Casimir bounds for Mn₁₀ as a 10-site fragment of the honeycomb lattice

Sites 1, 3, 8, 10 are Mn³⁺ (s = 2); sites 2, 5, 6, 9 are Mn⁴⁺ (s = 3/2); sites 4, 7 are Mn²⁺ (s = 5/2). H = Σ J Sᵢ·Sⱼ over 9 bonds (model values, cm⁻¹):
J = 30 on 1–2, 2–3, 3–6, 5–8, 8–9, 9–10
J = 6 on 3–4, 7–8
J = 4 on 4–7
Bound E₀, the lowest of its 5,760,000 energies, by splitting H into solvable pieces.

Bounds are rounded outwards (lower ones down, upper ones up). Gaps, the slack and its shares come from the printed numbers.

If H is a sum of pieces, E₀ is at least the sum of their lowest eigenvalues. S(A) sums the spins on the sites A, so S(A)² = Σ s(s+1) + 2Σ Sᵢ·Sⱼ. Two such spins of sizes a and b, coupled to c (written a ⊗ b → c), have S(A)·S(B) = [c(c+1) − a(a+1) − b(b+1)]/2. Images are under (1 10)(2 9)(3 8)(4 7)(5 6).

Minimizing each bond, E₀ ≥ −6×30×(3/2)×(2 + 1) − 2×6×2×(5/2 + 1) − 4×(5/2)×(5/2 + 1) = −929. That would need S₃·S(2,4,6) = −2×4.5 − 7 = −16, below its minimum −13.

A star is a site with some of its neighbours. A linear program shares the couplings among stars:
  30 S₂·S(1,3) ≥ −30×(3/2)×(4 + 1) = −225; likewise S₉·S(8,10)
  4 S₃·S(4,6) ≥ −4×2×(4 + 1) = −40; likewise S₈·S(5,7)
  2 S₄·S(3,7) ≥ −2×(5/2)×(9/2 + 1) = −27.5; likewise S₇·S(4,8)
  26 S₃·S₆ ≥ −26×(3/2)×(2 + 1) = −117; likewise S₅·S₈
Pairs in several pieces get their full J: 4 + 2 = 6 on 3–4; 26 + 4 = 30 on 3–6; 2×2 = 4 on 4–7 (and pairs equivalent by symmetry). So E₀ ≥ −2×225 − 2×40 − 2×27.5 − 2×117 = −819.

Any state's mean energy bounds E₀ from above. A collinear state with 2, 4, 6, 8, 10 down satisfies every bond and gives −6×90 − 2×30 − 25 = −625. In a coupled state Sᵢ acts as gᵢS(A) (projection theorem), with g = 1 at first. Joining A to B adds the energy K times the product S(A)·S(B), where K = Σ J gᵢgⱼ over the bonds between them:
  Align S(1,3) to 4: g = 1/2.
  Align S(2,6) to 3: g = 1/2.
  Align S(5,9) to 3: g = 1/2.
  Align S(8,10) to 4: g = 1/2.
  S(5,9) with S(8,10), 3 ⊗ 4 → 1: product (2 − 12 − 20)/2 = −15, K = 3×30×(1/2)×(1/2) = 22.5, energy −337.5; g scales by (12 − 15)/2 = −3/2 and 5/2.
  S(5,8,9,10) with S₇, 1 ⊗ 5/2 → 3/2: product (3.75 − 2 − 8.75)/2 = −3.5, K = 6×(5/4) = 7.5, energy −26.25; g scales by (2 − 3.5)/3.75 = −2/5 and 7/5.
  S₄ with S(5,7,8,9,10), 5/2 ⊗ 3/2 → 1: product (2 − 8.75 − 3.75)/2 = −5.25, K = 4×(7/5) = 5.6, energy −29.4; g scales by (8.75 − 5.25)/2 = 7/4 and −3/4.
  S(2,6) with S(4,5,7,8,9,10), 3 ⊗ 1 → 4: product (20 − 12 − 2)/2 = 3, K = 0, energy 0; g scales by (12 + 3)/20 = 3/4 and 1/4.
  S(1,3) with S(2,4…10), 4 ⊗ 4 → 0: product (0 − 20 − 20)/2 = −20, K = 3×30×(3/8)×(1/2) + 6×(7/16)×(1/2) = 18.1875, energy −363.75.
So E₀ ≤ −337.5 − 26.25 − 29.4 − 363.75 = −756.9, with S = 0.

method | certified E₀ | relative gap to −773.97
9 bonds | ≥ −929.00 | 20%
+ 12 stars | ≥ −819.00 | 5.8%
+ mixtures of S(A)², S(B)², S(A)·S(B) (1 s) | ≥ −819.00 | 5.8%
SDP, ⟨O†O⟩ ≥ 0 for O linear in the spins (25 moments, <0.1 s) | ≥ −975.77 | 26%
SDP, O quadratic (560 moments, 0.5 s) | ≥ −775.47 | 0.19%
collinear | ≤ −625.00 | 19%
coupled | ≤ −756.90 | 2.2%
matrix-product state (33 multiplets kept, S = 0, 1 s) | ≤ −773.97 | 0

Uncertified ⟨Sᵢ·Sⱼ⟩, averaged over images, in the matrix-product state (coupled state in brackets): −3.99 (−3.75) on 1–2, −3.37 (−3.75) on 2–3, −4.64 (−4.38) on 3–4, −4.10 (−3.75) on 3–6, −7.56 (−7.35) on 4–7. The last split's slack, −773.97 + 819 = 45.03, divides among its pieces by how far their means in that state (from unrounded correlations) exceed their minima:
piece | mean | minimum | share with images
26 S₃·S₆ | −106.6 | −117 | 46%
4 S₃·S(4,6) | −35.0 | −40 | 22%
30 S₂·S(1,3) | −221.0 | −225 | 18%
2 S₄·S(3,7) | −24.4 | −27.5 | 14%